A sum of squares for two coupled anharmonic coordinates

(a) A particle in two dimensions has H = −∇² + V with V = x⁴ − xy/2 + 2y² (ħ²/2m = 1). E₀ is its lowest energy. Enclose E₀ between a sum of squares and a Gaussian.
(b) As in (a), with V = 2x⁴ − xy/2 + 2y².
(c) As in (a), with V = 9x⁴ − xy/2 + 2y².

Bounds are rounded outwards (lower ones down, upper ones up). Gaps and percentages come from the rounded numbers as printed.

(a) For any real vector field W, H = ΣAᵢ†Aᵢ + U with Aᵢ = ∂ᵢ + Wᵢ and U = V + div W − |W|². So E₀ ≥ min U.

W = (5x/4, 5y/4) has div W = 5/2 and |W|² = 25x²/16 + 25y²/16, so
  U = x⁴ − 25x²/16 − xy/2 + 7y²/16 + 5/2
    = (x² − 7/8)² + (3/16)(x − 4y/3)² + 5y²/48 + 111/64
and E₀ ≥ 111/64 > 1.73.

W = (x, 4y/3) has div W = 7/3 and |W|² = x² + 16y²/9, so
  U = x⁴ − x² − xy/2 + 2y²/9 + 7/3
    = (x² − 2/3)² + (1/3)(x − 3y/4)² + 5y²/144 + 17/9
and E₀ ≥ 17/9 > 1.88.

W = (11x/10 − y/10, 7y/5 − x/10) has div W = 5/2 and |W|² = 61x²/50 − xy/2 + 197y²/100, so
  U = x⁴ − 61x²/50 + 3y²/100 + 5/2
    = (x² − 31/50)² + x²/50 + 3y²/100 + 5289/2500
and E₀ ≥ 5289/2500 > 2.11.

Upper bound. Let ψ² be Gaussian with covariance C = [[α, κ], [κ, β]] and mean 0, so that its kinetic energy is tr C⁻¹/4. Here ⟨V⟩ = 3α² − κ/2 + 2β. With α = 1/3, β = 1/3 and κ = 0, E₀ ≤ (3/4 + 3/4) + (1/3 + 2/3) = 5/2 = 2.5.

So 2.11 ≤ E₀ ≤ 2.50, a gap of 16% of the zero-point energy (2.47). Numerically (uncertified) E₀ ≈ 2.469. On the same scale the lower bounds 1.73, 1.88 and 2.11 miss it by 30%, 24% and 15%, and the upper by 1.3%.

(b) W = (4x/3, 4y/3) has div W = 8/3 and |W|² = 16x²/9 + 16y²/9, so
  U = 2x⁴ − 16x²/9 − xy/2 + 2y²/9 + 8/3
    = 2(x² − 19/36)² + (1/3)(x − 3y/4)² + 5y²/144 + 1367/648
and E₀ ≥ 1367/648 > 2.109.

W = (13x/10 − y/10, 7y/5 − x/10) has div W = 27/10 and |W|² = 17x²/10 − 27xy/50 + 197y²/100, so
  U = 2x⁴ − 17x²/10 + xy/25 + 3y²/100 + 27/10
    = 2(x² − 43/100)² + (1/50)(x + y)² + y²/100 + 11651/5000
and E₀ ≥ 11651/5000 > 2.330.

Upper bound. Here ⟨V⟩ = 6α² − κ/2 + 2β. With α = 3/10, β = 2/5 and κ = 1/50, E₀ ≤ (250/299 + 375/598) + (27/50 − 1/100 + 4/5) = 83517/29900 < 2.794.

So 2.330 ≤ E₀ ≤ 2.794, a gap of 17% of the zero-point energy (2.75). Numerically (uncertified) E₀ ≈ 2.7461. On the same scale the lower bounds 2.109 and 2.330 miss it by 23% and 15%, and the upper by 1.7%.

(c) W = (4x/3, 4y/3) has div W = 8/3 and |W|² = 16x²/9 + 16y²/9, so
  U = 9x⁴ − 16x²/9 − xy/2 + 2y²/9 + 8/3
    = 9(x² − 25/162)² + (x − y/4)² + 23y²/144 + 7151/2916
and E₀ ≥ 7151/2916 > 2.45.

W = (2x, 4y/3) has div W = 10/3 and |W|² = 4x² + 16y²/9, so
  U = 9x⁴ − 4x² − xy/2 + 2y²/9 + 10/3
    = 9(x² − 1/4)² + (1/2)(x − y/2)² + 7y²/72 + 133/48
and E₀ ≥ 133/48 > 2.77.

W = (2x − y/16, 11y/8 − x/16) has div W = 27/8 and |W|² = 1025x²/256 − 27xy/64 + 485y²/256, so
  U = 9x⁴ − 1025x²/256 − 5xy/64 + 27y²/256 + 27/8
    = 9(x² − 121/512)² + (1/4)(x − 5y/32)² + 407y²/4096 + 752967/262144
and E₀ ≥ 752967/262144 > 2.87.

Upper bound. Here ⟨V⟩ = 27α² − κ/2 + 2β. With α = 1/6, β = 1/3 and κ = 0, E₀ ≤ (3/2 + 3/4) + (3/4 + 2/3) = 11/3 < 3.67.

So 2.87 ≤ E₀ ≤ 3.67, a gap of 22% of the zero-point energy (3.62). Numerically (uncertified) E₀ ≈ 3.618. On the same scale the lower bounds 2.45, 2.77 and 2.87 miss it by 32%, 23% and 21%, and the upper by 1.4%.